11 + 8 unequal charges on the sphere S² with the Yukawa repulsion exp(−2r)/r

19 classical particles lie on the unit sphere in ℝ³: 11 of kind A with charge q = 1 and 8 of kind B with charge q = 10. A pair at chord distance r has the energy qq′ times exp(−2r)/r. Enclose the lowest total energy E₀.

Bounds are rounded outwards (lower ones down, upper ones up). Unless stated otherwise, gaps come from the printed bounds, and shares of the gap are rounded so that they add up.

Write exp(−2r)/r as f(t), with t = x·y = 1 − r²/2. The zonal polynomials of S² are P₁ = t, P₂ = (3t² − 1)/2, P₃ = (5t³ − 3t)/2, P₄ = (35t⁴ − 30t² + 3)/8, … By the addition theorem, Σ_ij z_i z_j P_k(t_ij) ≥ 0 for any weights z.

First take z = q. Then any h = Σ c_k P_k ≤ f with c₁, c₂, … ≥ 0 gives E₀ ≥ [8281c₀ − 811h(1)]/2, as Σq = 91 and Σq² = 811. That is the Delsarte–Yudin problem for M = 8281/811 ≈ 10.211 equal particles. If their low multipoles vanished, a particle's partners would have Σ t^j = M⟨t^j⟩ − 1, with the uniform average ⟨t^j⟩, that is −1, 2.4036, −1, 1.0422, −1, … The best h of degree m touches f at the nodes t of their Gauss or Radau rule, with weights w, and proves 405.5 Σ w f. The table uses the unrounded t and w.
m | t (w) | f(t) | lower bound
1 | −0.109 (9.21) | 0.03418 | 127
2 | −1 (2.2), 0.171 (7.01) | 0.009158, 0.05912 | 176.2
3 | −0.663 (4.12), 0.341 (5.09) | 0.01429, 0.08765 | 204.6
4 | −1 (0.62), −0.540 (3.91), 0.370 (4.68) | 0.009158, 0.01703, 0.09443 | 208.5

A single h touches f at the same t for all pairs, whatever their charges. Instead give pairs of the kinds a and b their own h_ab = c_ab + Σ G_k[a, b] P_k ≤ f. If the matrices G_k are positive semidefinite, each multipole term T_k = ½ Σ_ij q_i q_j G_k[a_i, a_j] P_k(t_ij) is nonnegative, and E is a constant plus Σ_pairs qq′(f − h_ab) + Σ T_k. A certificate of degree 4, checked in interval arithmetic, is
h_AA = 0.10255 + 0.2856 P₁ + 0.2832 P₂ + 0.2524 P₃ + 0.1614 P₄
h_AB = 0.10715 + 0.205 P₁ + 0.17 P₂ + 0.0999 P₃ + 0.0369 P₄
h_BB = 0.08794 + 0.1472 P₁ + 0.1021 P₂ + 0.0423 P₃ + 0.0085 P₄
The G_k pass an exact positivity test, with determinants 1.5×10⁻⁵, 1.5×10⁻⁵, 0.00070, 1.0×10⁻⁵. The constant is qq′c_ab for each pair, less ½q² Σ_k G_k[a, a] for each particle:
E₀ ≥ 55 × 0.10255 + 880 × 0.10715 + 2800 × 0.08794 − 5.5 × 0.9826 − 400 × 0.3001 = 220.71995.

Semidefinite programs give the best certificates. The middle columns are the dual optimum's nearest shell with at least 0.05 partners, as t (partners), and are uncertified.
degree | A around A | A around B | B around B | lower bound | seconds
1 | 0.073 (10) | −0.028 (11) | −0.137 (7) | 128 | 0.08
2 | 0.429 (8.98) | 0.289 (8) | 0.124 (5.42) | 178.9 | 0.1
4 | 0.78 (7.24) | 0.561 (3.84) | 0.29 (4.09) | 220.85 | 0.2
5 | 0.843 (3.81) | 0.591 (4.22) | 0.281 (4) | 224.21 | 0.2
7 | 0.866 (2.09) | 0.626 (4.23) | 0.283 (3.79) | 226.69 | 0.2
12 | 0.875 (0.71) | 0.655 (4.29) | 0.291 (3.24) | 228.312 | 0.4
20 | 0.875 (0.71) | 0.655 (4.29) | 0.291 (3.24) | 228.313 | 0.9

The best of 800 numerical descents (point group C1) has its nearest pairs in these ranges (up to four in a row).
pairs | t (partners) | energy of all such pairs
A around A | 0.9 to 0.86 (0.91), 0.76 to 0.65 (0.55), 0.47 (0.18), 0.41 to 0.3 (1.09) | 6.7143
A around B | 0.71 to 0.56 (4), 0.34 (0.13), 0.26 to 0.12 (1), 0.02 (0.13) | 88.9894
B around B | 0.33 to 0.23 (3), 0.14 to 0.09 (0.5), −0.06 to −0.07 (0.5), −0.15 to −0.18 (0.5) | 133.3743
So 228.313 ≤ E₀ ≤ 229.078. Relative to the upper bound, the gap is 9.0% with a single h of degree 4, and with matrices 44% at degree 1, 22% at 2, 3.6% at 4, 2.1% at 5, 1.0% at 7, 0.33% at 12 and 0.33% at 20.

From unrounded values, the last gap comes from f − h on AB pairs (21%), T₉ (13%), f − h on BB pairs (12%), T₇ (7%) and other terms, each no larger (47% in all). In the degree-20 certificate, the top eigenvectors of G₁, G₂, …, times the charges, weight a B 6.3, 4.99, 3.46, 1.9, 0.48, −0.65, −1.38, −1.6 times as much as an A, against the charge ratio 10.